Densest packings on the spinel cation lattice that avoid given separations

The infinite spinel cation lattice has sites (1,1,−3), (3,−1,−1) of type A and (0,0,0), (2,2,0), (2,0,2), (0,2,2) of type B, repeated with periods (4,4,0), (4,0,4) and (0,4,4), with metric R² = x² + y² + z². Each site has an occupation n = 0 or 1. Pairs fall into symmetry classes, and no two particles may form a pair of an excluded class.

class | R² | example | pairs per site
1 | 8 | (0,0,0) to (2,2,0), B–B | 2
3 | 12 | (−1,3,−1) to (−3,1,1), A–A | 2/3
4 | 24 | (0,0,0) to (4,−2,2), B–B | 4
5 | 27 | (5,1,1) to (0,0,0), A–B | 4
6′ | 32 | (0,0,0) to (−4,4,0), B–B, no site at its midpoint | 2
6″ | 32 | (0,0,0) to (4,4,0), B–B, a site at its midpoint | 2

Bound the greatest density θ of this hard-core gas, over all configurations, when the excluded classes are {1, 3, 4, 5}, {1, 3, 4, 5, 6′} or {1, 3, 4, 5, 6′, 6″}.

An inequality that holds in every state of a small cluster can be averaged over all the cluster's symmetry images. That makes it a linear constraint on θ = ⟨n⟩ and on each class's P = ⟨nᵢnⱼ⟩ in any configuration, periodic or not. Below, a, b, c, … are the values on a cluster's sites, in order, and brackets give the classes of their pairs. In terms of the densities on each type of site, θ = (θ_A + 2θ_B)/3.

Excluding {1, 3, 4, 5}.
On the 5-site cluster a (−3,1,1), b (−5,−1,−1), c (0,0,0), d (1,5,1), e (−1,3,−1) [types AABAA; ab, bc, cd, de, ea excluded], one of a ≠ b, b ≠ c, c ≠ d, d ≠ e, e ≠ a must fail. Their failure rates obey 3(1 − 2θ_A) + 2(1 − θ_A − θ_B) ≥ 1, or 2 − 4θ_A − θ_B ≥ 0. Hence θ ≤ 3/4.
On the 7-site cluster a (1,1,−3), b (3,−1,−1), c (−2,−2,0), d (0,0,0), e (2,2,0), f (2,0,2), g (0,2,2) [types AABBBBB], add these lines, whose means follow the arrows:
  2b − 5a → −3θ_A
  −2c − 3e − 5(d + f + g) → −20θ_B
  5ad + 3ae − 2(bd + bf) − 4be → 0, in a further class 2, with R² = 11
  2ac − 2bg → 0, in a further class 5′, with R² = 27
Over 17 allowed states the least sum is −5, so 5 − 3θ_A − 20θ_B ≥ 0. With the constraints so far, θ ≤ 3/11.
With particles only at (0,−2,−10), (0,−6,−6), (0,−10,−2), (2,2,0), (5,−7,1), (9,−3,1), (5,1,1), (13,1,1), (9,5,1), (−2,−4,2), (0,10,2), (−1,−1,3), (−5,3,3), (−1,7,3), (3,11,3), (0,6,6), (0,2,10), with periods (4,0,4), (4,12,−8), (−8,16,8) (72-site cell, space group P1), θ = 17/72, which is 29/792 short.

Excluding {1, 3, 4, 5, 6′}.
On a (4,0,−4), b (3,−1,−1), c (4,−4,0), d (0,0,0), e (5,1,1) [types BABBA; ac, ad, ae, be, cd, ce, de excluded; ab, bc, bd in class 2], the integer N = a+b+c+d+e has ⟨N⟩ = 2θ_A + 3θ_B and ⟨N²⟩ = 2θ_A + 3θ_B + 6P₂, so (N−1)(N−2) ≥ 0 gives 1 − 2θ_A − 3θ_B + 3P₂ ≥ 0. On a (0,−2,−2), b (4,2,−2), c (3,−1,−1), d (0,0,0), e (2,2,0), f (4,−2,2), g (2,0,2) [types BBABBBB; ab, ad, ae, af, ag, bd, be, bf, bg, de, df, dg, ef, eg, fg excluded; ac, bc, cd, ce, cf, cg in 2], N = a+b−c+d+e+f+g has ⟨N⟩ = −θ_A + 6θ_B and ⟨N²⟩ = θ_A + 6θ_B − 12P₂, so N(N−1) ≥ 0 gives θ_A − 6P₂ ≥ 0. Adding these two with weights 2 and 1 cancels P₂ and leaves 2 − 3θ_A − 6θ_B ≥ 0. With the constraints so far, θ ≤ 2/9.
With particles only at (2,0,−6), (1,1,−3), (0,0,0), (−6,2,0), (4,4,0), (−2,6,0), (−1,−1,3), (−5,3,3), (3,3,3), (−1,7,3), (0,−2,6), (−4,2,6), (2,4,6), (1,−3,9), (−3,1,9), (1,5,9), with periods (8,8,0), (8,−8,0), (4,0,12) (72-site cell, space group C2/c), θ = 2/9 is attained.

Excluding {1, 3, 4, 5, 6′, 6″}.
On a (4,0,−4), b (0,4,−4), c (1,1,−3), d (0,−2,−2), e (−2,0,−2), f (6,0,−2), g (4,2,−2), k (2,4,−2), l (0,6,−2), m (3,−1,−1), o (−1,3,−1), p (0,0,0), r (4,4,0), s (5,1,1), t (1,5,1), u (4,−2,2), v (2,0,2), w (0,2,2), β (−2,4,2), γ (6,4,2), ζ (4,6,2), η (3,3,3), κ (4,0,4), ξ (0,4,4) [types BBABBBBBBAABBAABBBBBBABB], add:
  −2(c + m + o + s + t + η) → −12θ_A
  −2(g + k + p + r + v + w) → −12θ_B
  cg + ck + gs + kt + mp + mv + op + ow + rs + rt + vη + wη − (ac + bc + dm + eo + fs + lt + mu + oβ + sγ + tζ + ηκ + ηξ) → 0, in class 2
Over 1,768 allowed states the least sum is −6, so 1 − 2θ_A − 2θ_B ≥ 0. That gains nothing yet.
On a (4,0,−4), b (0,4,−4), c (1,1,−3), d (0,−2,−2), e (−2,0,−2), f (6,0,−2), g (4,2,−2), k (2,4,−2), l (0,6,−2), m (3,−1,−1), o (−1,3,−1), p (0,0,0), r (2,2,0), s (4,4,0), t (5,1,1), u (1,5,1), v (4,−2,2), w (2,0,2), β (0,2,2), γ (−2,4,2), ζ (6,4,2), η (4,6,2), κ (3,3,3), ξ (4,0,4), π (0,4,4) [types BBABBBBBBAABBBAABBBBBBABB], add:
  −(c + m + o + t + u + κ) → −6θ_A
  −5(g + k + p + s + w + β) − 6r → −36θ_B
  cg + ck + cp + cr + gm + gt + ko + ku + mp + mr + mw + op + or + oβ + rt + ru + rκ + st + su + sκ + tw + uβ + wκ + βκ − 2(ac + bc + dm + eo + ft + lu + mv + oγ + tζ + uη + κξ + κπ) → 0, in class 2
Over 1,786 allowed states the least sum is −6, so 1 − θ_A − 6θ_B ≥ 0. With the constraints so far, θ ≤ 1/5.
With particles only at (1,1,−3), (0,0,0), (−2,6,0), (1,−3,1), (3,3,3), (1,9,5), (−2,0,6), (0,6,6), (1,−3,9), (1,5,9), with periods (8,0,0), (4,12,0), (4,0,12) (54-site cell, space group I-4m2), θ = 5/27, which is 2/135 short.

excluded classes | sites in the largest cluster that the bound uses | upper bound | packing's density | gap relative to that density
{1, 3, 4, 5} | 7 | 3/11 | 17/72 | 16%
{1, 3, 4, 5, 6′} | 7 | 2/9 | 2/9 | 0
{1, 3, 4, 5, 6′, 6″} | 25 | 1/5 | 5/27 | 8.0%